Stability against breakup of charges (−1, −1, −2, +3) of masses (5, 3, 1.5, 1) in a plane

Four point charges move in a continuous plane, with H = Σ pᵢ²/2mᵢ + Σᵢ<ⱼ qᵢqⱼ/rᵢⱼ and ħ = 1. Particles 1 to 4 have charges −1, −1, −2, +3 and masses 5, 3, 1.5, 1. E is the bottom of the spectrum, at zero total momentum. Labels such as 14 name groups of particles. Is there a bound state, and by how much?

All bounds are rounded outwards (lower ones down, upper ones up), with T and the required −V rounded up. Percentages come from the printed numbers and, except the first trial function's, are rounded down.

By the HVZ theorem the continuum starts at the lowest breakup into two fragments. A trial energy proves binding only against lower bounds on those. A fragment with no attraction counts as 0, and a pair with attraction −g/r and ν = 1/mᵢ + 1/mⱼ has −2g²/ν. Triples are bounded below by a verified local energy (Barta) or by their pairs. Upper bounds come from Gaussians or from their own breakups. Rounded outwards:
14: g = 3, ν = 1.2, energy −15
24: g = 3, ν = 4/3, energy −13.5
34: g = 6, ν = 5/3, energy −43.2
124: [−25.921, −25.799], at least 71% below its pair 14
134: [−48.332, −48.034], at least 11% below its pair 34
234: [−47.354, −47.059], at least 8.9% below its pair 34

The breakups are:
fragments | their charges | energy
134 + 2 | 0, −1 | [−48.332, −48.034]
234 + 1 | 0, −1 | [−47.354, −47.059]
12 + 34 | −2, +1 | −43.2
124 + 3 | +1, −2 | [−25.921, −25.799]
14 + 23 | +2, −3 | −15
13 + 24 | −3, +2 | −13.5
123 + 4 | −4, +3 | 0
The lowest is 134 + 2.

A first trial function is exp(−Σ aᵢⱼrᵢⱼ²), with a₁₄ = 1.6, a₂₄ = 0.054, a₃₄ = 20 and the rest zero. Its kinetic energy is Σaν ≈ (1.6 × 1.2 + 0.054 × 4/3 + 20 × 5/3) ≈ 35.3. Each ⟨1/r⟩ is √(2π/Ω), where Ω is the pair's resistance in a network of conductances aᵢⱼ: Ω₁₂ = 19.14, Ω₁₃ = 0.6750, Ω₁₄ = 0.6250, Ω₂₃ = 18.57, Ω₂₄ = 18.52, Ω₃₄ = 0.05000. The potential energy is 0.5730 + 2 × 3.051 − 3 × 3.171 + 2 × 0.5817 − 3 × 0.5825 − 6 × 11.21 ≈ −70.7. The total, about −35.4, is 27% short of −48.332.

Sums of such Gaussians, with every aᵢⱼ locally optimized as a random search adds terms, under a growing cap on their widths, give in ball arithmetic the upper bounds U. Margins are relative, and rounded down.
Gaussians | U | margin below −48.332 | below −48.034 (no proof) | seconds
1 | −36.3 | −24.9% | −24.5% | 0.05
3 | −44.9 | −7.11% | −6.53% | 0.2
8 | −47.6 | −1.52% | −0.904% | 0.5
20 | −48.000 | −0.687% | −0.0708% | 1.1
60 | −48.574 | 0.500% | 1.12% | 2.2
200 | −48.611 | 0.577% | 1.20% | 8.9

U first passes −48.332 with 60 Gaussians. The system is bound, by at least 0.279. A separate splitting of H into triples gives E ≥ −51.35, so the binding energy is at most 3.32.

In the last trial state (⟨1/r⟩ is rounded so as to raise the energy, and ⟨r⟩ is uncertified):
pairs | qᵢqⱼ | ⟨1/r⟩ | ⟨r⟩ | ⟨r⟩ of the pair alone
12 | +1 | 2.9291 | 0.563 | –
13 | +2 | 5.2781 | 0.323 | –
14 | −3 | 7.1634 | 0.300 | 0.200
23 | +2 | 3.7502 | 0.499 | –
24 | −3 | 4.7754 | 0.482 | 0.222
34 | −6 | 13.732 | 0.148 | 0.139
Its potential energy is thus V ≤ −97.222, and its kinetic energy is found to be T ≤ 7.3820/m₁ + 3.4466/m₂ + 24.863/m₃ + 29.412/m₄. For other masses the same state, best dilated, gives E ≤ −V²/(4T). That proves binding if it's below each breakup whose fragments don't have opposite charges, since a 1/r tail binds any that do. For a fragment of three or more, lighter particles keep the lower bound, and ones f times as heavy at worst multiply it by f. For example:
change | T | E ≤ | those breakups ≥ | verdict
m₁ × 0.97 | 48.659 | −48.56 | −48.34 (134 + 2) | bound
m₁ × 1.03 | 48.570 | −48.65 | −49.79 (134 + 2) | undecided
m₂ × 0.97 | 48.649 | −48.57 | −48.34 (134 + 2) | bound
m₂ × 1.03 | 48.580 | −48.64 | −48.78 (1 + 234) | undecided
m₃ × 0.97 | 49.126 | −48.10 | −48.34 (134 + 2) | undecided
m₃ × 1.03 | 48.130 | −49.09 | −49.79 (134 + 2) | undecided
m₄ × 0.97 | 49.523 | −47.71 | −48.34 (134 + 2) | undecided
m₄ × 1.03 | 47.756 | −49.48 | −49.79 (134 + 2) | undecided
At the original masses it's enough that −V ≥ 96.945 > √(4 × 48.613 × 48.332). The repulsions add up to at most 20.99 and can only raise thresholds, so they could all be 1.3% stronger.